Uncertainty principles compared for a quadratic-plus-quartic potential in two dimensions

(a) A particle in two dimensions has H = −∇² + V with V = r⁴/4 − r²/4 (ħ²/2m = 1). E₀ is its lowest energy with angular momentum ℓ = 2. Find which inequalities for the kinetic energy T bound E₀, and how well.
(b) As in (a), with V = r⁴/4 − r²/2.
(c) As in (a), with V = r⁴/4 − 2r².

Bounds are rounded outwards (lower ones down, upper ones up). Gaps and percentages come from the rounded numbers as printed.

(a) Writing ψ = r²e^(2iθ)f(r) makes f a radial function in 6 dimensions, with ∇²f = f″ + 5f′/r and weight r⁵.

The radial field r^q has divergence (q + 5)r^(q − 1), so Cauchy–Schwarz gives 4T⟨r^(2q)⟩ ≥ (q + 5)²⟨r^(q − 1)⟩². The power means ⟨r^k⟩^(1/k) grow with k.

Hardy, q = −1. T ≥ 4⟨1/r²⟩, so H ≥ U = r⁴/4 − r²/4 + 4/r², and
  r²(U − 39/16) = r⁶/4 − r⁴/4 − 39r²/16 + 4 = (1/4)r²(r² − 5/2)² + (r² − 2)² ≥ 0
gives E₀ ≥ 39/16 > 2.437.

Coulomb, q = 0. With s = 1/⟨1/r⟩, T ≥ 25/(4s²). But ⟨r²⟩ ≥ s² points the wrong way for −r²/4, so the minimum of s⁴/4 − s²/4 + 25/(4s²), about 3.438, is not shown to be a bound.

Heisenberg, q = 1. With s = √⟨r²⟩, T ≥ 9/s², while ⟨r⁴⟩ ≥ s⁴ and ⟨r²⟩ = s². So ⟨H⟩ ≥ F = s⁴/4 − s²/4 + 9/s², and
  s²(F − 71/16) = s⁶/4 − s⁴/4 − 71s²/16 + 9 = (1/4)s²(s² − 5/2)² + (s² − 3)² ≥ 0
gives E₀ ≥ 71/16 > 4.437.

Upper bound. The mean energy of any trial state is at least E₀. The state f = e^(−ar²/2) has ⟨rⁿ⁺²⟩/⟨rⁿ⟩ = (n + 6)/(2a), and kinetic energy 3a. So ⟨H⟩ = 3a + 3/a² − 3/(4a), which has a minimum near a = 1.19, and a = 5/4 gives E₀ ≤ 15/4 + 48/25 − 3/5 = 507/100 = 5.07.

A more flexible state does better. Take f = (1 + 2r²/3)φ with φ = e^(−5r²/6), so that f′/φ = −10r³/9 − r/3. Averaging over the normalized φ², ⟨rⁿ⁺²⟩/⟨rⁿ⟩ = 3(n + 6)/10, so ⟨r²⟩ = 9/5, ⟨r⁴⟩ = 108/25, ⟨r⁶⟩ = 324/25 and ⟨r⁸⟩ = 5832/125. Then
  norm = ⟨4r⁴/9 + 4r²/3 + 1⟩ = 48/25 + 12/5 + 1 = 133/25
  kinetic = ⟨100r⁶/81 + 20r⁴/27 + r²/9⟩ = 16 + 16/5 + 1/5 = 97/5
  potential = ⟨r⁸/9 + 2r⁶/9 − r⁴/12 − r²/4⟩ = 648/125 + 72/25 − 9/25 − 9/20 = 3627/500
and E₀ ≤ (97/5 + 3627/500)/(133/25) = 13327/2660 < 5.011.

So 4.437 ≤ E₀ ≤ 5.011, a gap of 11% of the height above the bottom of the well (5.06). Numerically (uncertified) E₀ ≈ 5.0006. On the same scale the lower bounds 2.437 and 4.437 miss it by 51% and 11%, and the upper bounds 5.070 and 5.011 by 1.4% and 0.21%.

(b) Hardy, q = −1. T ≥ 4⟨1/r²⟩, so H ≥ U = r⁴/4 − r²/2 + 4/r², and
  r²(U − 142/75) = r⁶/4 − r⁴/2 − 142r²/75 + 4 = (r² − 12/5)²(r²/4 + 25/36) + r⁴/180 ≥ 0
gives E₀ ≥ 142/75 > 1.8933.

Coulomb, q = 0. With s = 1/⟨1/r⟩, T ≥ 25/(4s²). But ⟨r²⟩ ≥ s² points the wrong way for −r²/2, so the minimum of s⁴/4 − s²/2 + 25/(4s²), about 2.787, is not shown to be a bound.

Heisenberg, q = 1. With s = √⟨r²⟩, T ≥ 9/s², while ⟨r⁴⟩ ≥ s⁴ and ⟨r²⟩ = s². So ⟨H⟩ ≥ F = s⁴/4 − s²/2 + 9/s², and
  s²(F − 15/4) = s⁶/4 − s⁴/2 − 15s²/4 + 9 = (s² − 3)²(s²/4 + 1) ≥ 0
gives E₀ ≥ 15/4 = 3.75.

Upper bound. The state f = e^(−ar²/2) has ⟨rⁿ⁺²⟩/⟨rⁿ⟩ = (n + 6)/(2a), and kinetic energy 3a. So ⟨H⟩ = 3a + 3/a² − 3/(2a), which has a minimum near a = 1.13, and a = 6/5 gives E₀ ≤ 18/5 + 25/12 − 5/4 = 133/30 < 4.4334.

A more flexible state does better. Take f = (1 + r²/2)φ with φ = e^(−3r²/4), so that f′/φ = −3r³/4 − r/2. Averaging over the normalized φ², ⟨rⁿ⁺²⟩/⟨rⁿ⟩ = (n + 6)/3, so ⟨r²⟩ = 2, ⟨r⁴⟩ = 16/3, ⟨r⁶⟩ = 160/9 and ⟨r⁸⟩ = 640/9. Then
  norm = ⟨r⁴/4 + r² + 1⟩ = 4/3 + 2 + 1 = 13/3
  kinetic = ⟨9r⁶/16 + 3r⁴/4 + r²/4⟩ = 10 + 4 + 1/2 = 29/2
  potential = ⟨r⁸/16 + r⁶/8 − r⁴/4 − r²/2⟩ = 40/9 + 20/9 − 4/3 − 1 = 13/3
and E₀ ≤ (29/2 + 13/3)/(13/3) = 113/26 < 4.3462.

So 3.7500 ≤ E₀ ≤ 4.3462, a gap of 13% of the height above the bottom of the well (4.59). Numerically (uncertified) E₀ ≈ 4.33807. On the same scale the lower bounds 1.8933 and 3.7500 miss it by 53% and 13%, and the upper bounds 4.4334 and 4.3462 by 2.1% and 0.18%.

(c) Hardy, q = −1. T ≥ 4⟨1/r²⟩, so H ≥ U = r⁴/4 − 2r² + 4/r², and
  r²(U + 49/16) = r⁶/4 − 2r⁴ + 49r²/16 + 4 = (1/4)r²(r² − 9/2)² + (1/4)(r² − 4)² ≥ 0
gives E₀ ≥ −49/16 > −3.07.

Coulomb, q = 0. With s = 1/⟨1/r⟩, T ≥ 25/(4s²). But ⟨r²⟩ ≥ s² points the wrong way for −2r², so the minimum of s⁴/4 − 2s² + 25/(4s²), about −2.551, is not shown to be a bound.

Heisenberg, q = 1. With s = √⟨r²⟩, T ≥ 9/s², while ⟨r⁴⟩ ≥ s⁴ and ⟨r²⟩ = s². So ⟨H⟩ ≥ F = s⁴/4 − 2s² + 9/s², and
  s²(F + 59/30) = s⁶/4 − 2s⁴ + 59s²/30 + 9 = (s² − 24/5)²(s²/4 + 239/720) + (49/720)(s² − 156/35)² ≥ 0
gives E₀ ≥ −59/30 > −1.97.

Upper bound. Take f = φ = r^(8/3) e^(−2r²/3), so that f′/φ = 8/(3r) − 4r/3. Averaging over the normalized φ², ⟨rⁿ⁺²⟩/⟨rⁿ⟩ = (3n + 34)/8, so ⟨1/r²⟩ = 2/7, ⟨r²⟩ = 17/4 and ⟨r⁴⟩ = 85/4. Then
  kinetic = ⟨16r²/9 − 64/9 + 64/(9r²)⟩ = 68/9 − 64/9 + 128/63 = 52/21
  potential = ⟨r⁴/4 − 2r²⟩ = 85/16 − 17/2 = −51/16
and E₀ ≤ 52/21 − 51/16 = −239/336 < −0.71.

So −1.97 ≤ E₀ ≤ −0.71, a gap of 39% of the height above the bottom of the well (3.21). Numerically (uncertified) E₀ ≈ −0.792. On the same scale the lower bounds −3.07 and −1.97 miss it by 71% and 37%, and the upper by 2.6%.